Quantum bond vibrations in a C₂₀H₁₆ skeleton with three six-membered rings

In a Su–Schrieffer–Heeger model without Coulomb terms, 20 π electrons in all, each of spin ½, move on 20 carbon atoms, bonded along 1–2–3–4–5–6–7–8–9–10–11–12–13–14–9, 5–10, 8–15–16–17–18–19–20–15. The one-electron matrix h has −t on each of the 22 bonds, and each t is the coordinate of its own untruncated oscillator, with the potential (t − 1)²/κ and the quantum ω. In units of an unstrained bond's hopping, κ = 0.6 and ω = 0.1. Enclose the ground energy E, counted from the free oscillators' zero-point energy.

Bounds are rounded outwards (lower ones down, upper ones up), and both terms of a bond's energy are rounded so as to lower it. The tables' gaps come from the printed numbers.

At t = 1, det(x + h) = (x − 1)³(x + 1)³(x² − 2)(x¹² − 17x¹⁰ + 108x⁸ − 316x⁶ + 415x⁴ − 190x² + 18). The occupied Hückel levels are −2.452, −2.090, −1.806, −1.609, −1.414, −1.000, −1.000, −1.000, −0.801, −0.356, which give −27.056. A Lewis structure that doubles 1–2, 3–4, 5–6, 7–8, 9–14, 10–11, 12–13, 15–20, 16–17, 18–19, at t = 1.6, gives E ≤ −10·2.6 = −26.

At any geometry the electrons' energy is at least −tr|X|, with X = h − μ, and tr|X| ≤ tr(A + XA⁻¹X)/2 for every matrix A > 0. That is quadratic in the t's, so H lies above a set of softened harmonic oscillators. For μ = 0 and a diagonal A, each atom adds −A/2. A bond gains −ct², with c the mean of 1/A on its two atoms, and its ground energy is −c/(1 − κc) + (ω/2)(√(1 − κc) − 1).
A = 2.1, as in McClelland's bound, gives E ≥ −20·1.05 − 22(0.6667 + 0.0078) = −35.839. Better, take A = 1.5 on the one atom with one bond, 2 on the 14 atoms with two bonds and 2.4 on the five atoms with three bonds:
one bond of type 1–2: c = 7/12, 1 − κc = 13/20, energy −0.8975 − 0.0097
ten bonds of type 2–2: c = 1/2, 1 − κc = 7/10, energy −0.7143 − 0.0082
seven bonds of type 2–3: c = 11/24, 1 − κc = 29/40, energy −0.6322 − 0.0075
four bonds of type 3–3: c = 5/12, 1 − κc = 3/4, energy −0.5556 − 0.0067
So E ≥ −(1·1.5 + 14·2 + 5·2.4)/2 − 1·0.9072 − 10·0.7225 − 7·0.6397 − 4·0.5623 = −35.6093.

From above, relaxing the bonds to t = 1 + κp, with p the bond order, moves the levels to −3.28, −2.86, −2.49, −2.23, −1.93, −1.41, −1.39, −1.35, −1.18, −0.60, at an elastic cost of 5.210. From the unrounded levels, that determinant gives E ≤ −32.232, and mixing in states with one phonon and one electron–hole pair gives E ≤ −32.291 (40 ms). The unrounded levels' HOMO–LUMO gap goes from 0.711 to 1.196. The tables give upper minus lower bound relative to the upper bound's gain over Hückel, here 5.235. The choice A = |X|, with μ at the Fermi level, makes the inequality exact at one geometry. At the relaxed one its diagonal is 1.41, 1.91, 1.77, 1.77, 2.08, 1.79, 1.81, 2.04, 2.12, 2.11, 1.81, 1.85, 1.85, 1.80, 2.13, 1.81, 1.87, 1.84, 1.87, 1.81. The first two rows are worked above, and each later bound is a separate certificate with a full matrix A.
A | E ≥ | gap
a number | −35.839 | 68%
by number of bonds | −35.6093 | 63%
|X| with every t ≈ 1.37 | −32.680 | 7.4%
|X| at the relaxed geometry | −32.481 | 3.6%
optimized (10 ms) | −32.479 | 3.6%

At the relaxed geometry the comparison potential touches the true one and is convex, so for classical nuclei that geometry is the global minimum (to 10⁻⁶ in energy). The optimized A leaves frequencies of 0.65 to 0.86 times ω. Against the determinant it loses 0.247, 0.97% of that in the potential's minimum and 99.03% in zero-point energy, while the phonon admixture gains 0.059. Uncertified:
bonds | Hückel p | relaxed t | mean t in the lower bound
1–2 | 0.87 | 1.55 | 1.54
2–3 | 0.49 | 1.24 | 1.25
3–4 | 0.78 | 1.50 | 1.49
4–5 | 0.47 | 1.24 | 1.25
5–6 | 0.63 | 1.40 | 1.39
5–10 | 0.49 | 1.30 | 1.29
6–7 | 0.65 | 1.37 | 1.38
7–8 | 0.65 | 1.41 | 1.40
8–9 | 0.50 | 1.30 | 1.30
8–15 | 0.40 | 1.21 | 1.22
9–10 | 0.53 | 1.33 | 1.33
9–14 | 0.57 | 1.33 | 1.33
10–11 | 0.58 | 1.33 | 1.33
11–12 | 0.71 | 1.44 | 1.44
12–13 | 0.61 | 1.35 | 1.35
13–14 | 0.72 | 1.44 | 1.44
15–16, 15–20 | 0.61 | 1.37 | 1.37
16–17, 19–20 | 0.68 | 1.41 | 1.41
17–18, 18–19 | 0.66 | 1.40 | 1.39

one change | range of relaxed t | E ≥, relaxed A | E ≥, optimized A | E ≤ | gap
ω = 0.03 | as above | −32.308 | −32.307 | −32.251 | 1.1%
ω = 0.3 | as above | −32.977 | −32.957 | −32.394 | 11%
ω = 0.5 | as above | −33.474 | −33.419 | −32.481 | 17%
ω = 1 | as above | −34.714 | −34.521 | −32.655 | 33%
κ = 0.1 | 1.04 to 1.09 | −27.965 | −27.965 | −27.927 | 4.4%
κ = 0.2 | 1.08 to 1.18 | −28.871 | −28.870 | −28.798 | 4.1%
κ = 0.3 | 1.11 to 1.27 | −29.775 | −29.774 | −29.670 | 4.0%
κ = 1.2 | 1.38 to 2.13 | −37.886 | −37.882 | −37.565 | 3.0%
κ = 1.5 | 1.44 to 2.43 | −40.593 | −40.588 | −40.219 | 2.8%